An electron in a hard sphere with a square-planar field

In atomic units and without spin, H = ½p² + 10(x⁴ − 6x²y² + y⁴) in the continuum ball r < 1, with ψ = 0 at its wall. Enclose E, the lowest level with L_z ≡ 0 mod 4, even parity in y and odd parity in z. Levels are counted within that sector.

Bounds are rounded outwards (lower ones and floors down, upper ones up). Gaps come from the printed numbers.

Split off U = 10(x⁴ − 6x²y² + y⁴), which is at least −10 in the ball. The rest separates, and local energies bound its first levels:
level | orbital (m) | at least | with U = −10
1 | 2p (0) | 10.09 | 0.09
2 | 4f (0) | 24.41 | 14.41
3 | 3p (0) | 29.83 | 19.83
4 | 6h (0) | 43.76 | 33.76

Try f = r(1 − r)Y(1, 0), where Y(ℓ, m) are normalized spherical harmonics with Condon–Shortley signs, taken real and going as cos mφ.
  (x⁴ − 6x²y² + y⁴)Y(1, 0) = r⁴[(8√1155/1155)Y(5, 4)], and ⟨r⁴⟩ = 7/33.
With ⟨½p²⟩ = 21/2, E ≤ 10.5, and the variance is 30.18. Temple's bound E ≥ ⟨H⟩ − variance/(ρ − ⟨H⟩) needs a floor ρ under level 2 but above ⟨H⟩, and 14.41 is one.

To raise it, replace U by sU − 10(1 − s), so that every level rises with s. A floor ρ for one level then stays valid at larger s. There, each negative root of (H − ρ)v = μ(H − ρ)²v in a basis gives a floor ρ + 1/μ for one of the levels below (Lehmann). With 100 polynomials, and each s chosen beforehand from their Ritz values:
s | floor used | new floors, from level 1 | seconds, given the matrices
1 | 33.76 for level 4 | 10.08, 24.35, 29.81 | 0.005
With ρ = 24.35 as the floor for level 2, the single function f gives E ≥ 10.500 − 30.18/13.85 ≥ 8.3. Two orthogonal functions, each normalized, do better:
function | row of H | row of H² | coefficient
r(1 − r)Y(1, 0) | 10.500, 2.711 | 140.426, 217.382 | 20
r(1 − r)(r − 5/8)Y(1, 0) | 2.711, 32.700 | 217.382, 1596.722 | −3
That mixture has ⟨H⟩ ≈ 4168.98/409 ≈ 10.193, ⟨H²⟩ ≈ 44455.058/409 ≈ 108.692 and variance 4.79, so 9.85 ≤ E ≤ 10.20.

Lehmann's lower bound is Temple's for the best mixture. Here it and Ritz's upper bound use polynomials in r, x, y and z that vanish at the wall, and Δ ≈ 14.3 is the distance to level 2.
degree | functions | Lehmann from 14.41 | Lehmann from 24.35 | Ritz | gap/Δ | seconds, given the matrices
2 | 1 | 2.7 | 8.3 | 10.6 | 0.16 | 0.004
3 | 2 | 9.0 | 9.88 | 10.18 | 0.021 | 0.004
4 | 4 | 9.96 | 10.060 | 10.098 | 0.0027 | 0.004
5 | 6 | 10.020 | 10.077 | 10.096 | 0.0013 | 0.006
6 | 10 | 10.050 | 10.0809 | 10.0883 | 5.2e-4 | 0.005
8 | 20 | 10.08640 | 10.086576 | 10.086643 | 4.7e-6 | 0.005
10 | 35 | 10.086570 | 10.086618 | 10.086637 | 1.3e-6 | 0.006
12 | 56 | 10.08663516 | 10.086635263 | 10.086635307 | 3.1e-9 | 0.007

The best function has ⟨x⁴ − 6x²y² + y⁴⟩ ≈ −0.00175 (f has 0), and its largest weights are 0.99973 on Y(1, 0), 2.6e-4 on Y(5, 4), 1.4e-6 on Y(3, 0) and 1.3e-7 on Y(5, 0) (uncertified).

Scaling the applied field:
factor | steps in s | level 2's floor before | after | lower | upper
0.1 | 0 | 23.41 | 23.41 | 10.0952 | 10.0953
0.3 | 1 | 21.41 | 24.41 | 10.0945 | 10.0946
0.7 | 1 | 17.41 | 24.38 | 10.0910 | 10.0911
1 | 1 | 14.41 | 24.35 | 10.0866 | 10.0867
1.3 | 1 | 11.41 | 24.32 | 10.0805 | 10.0806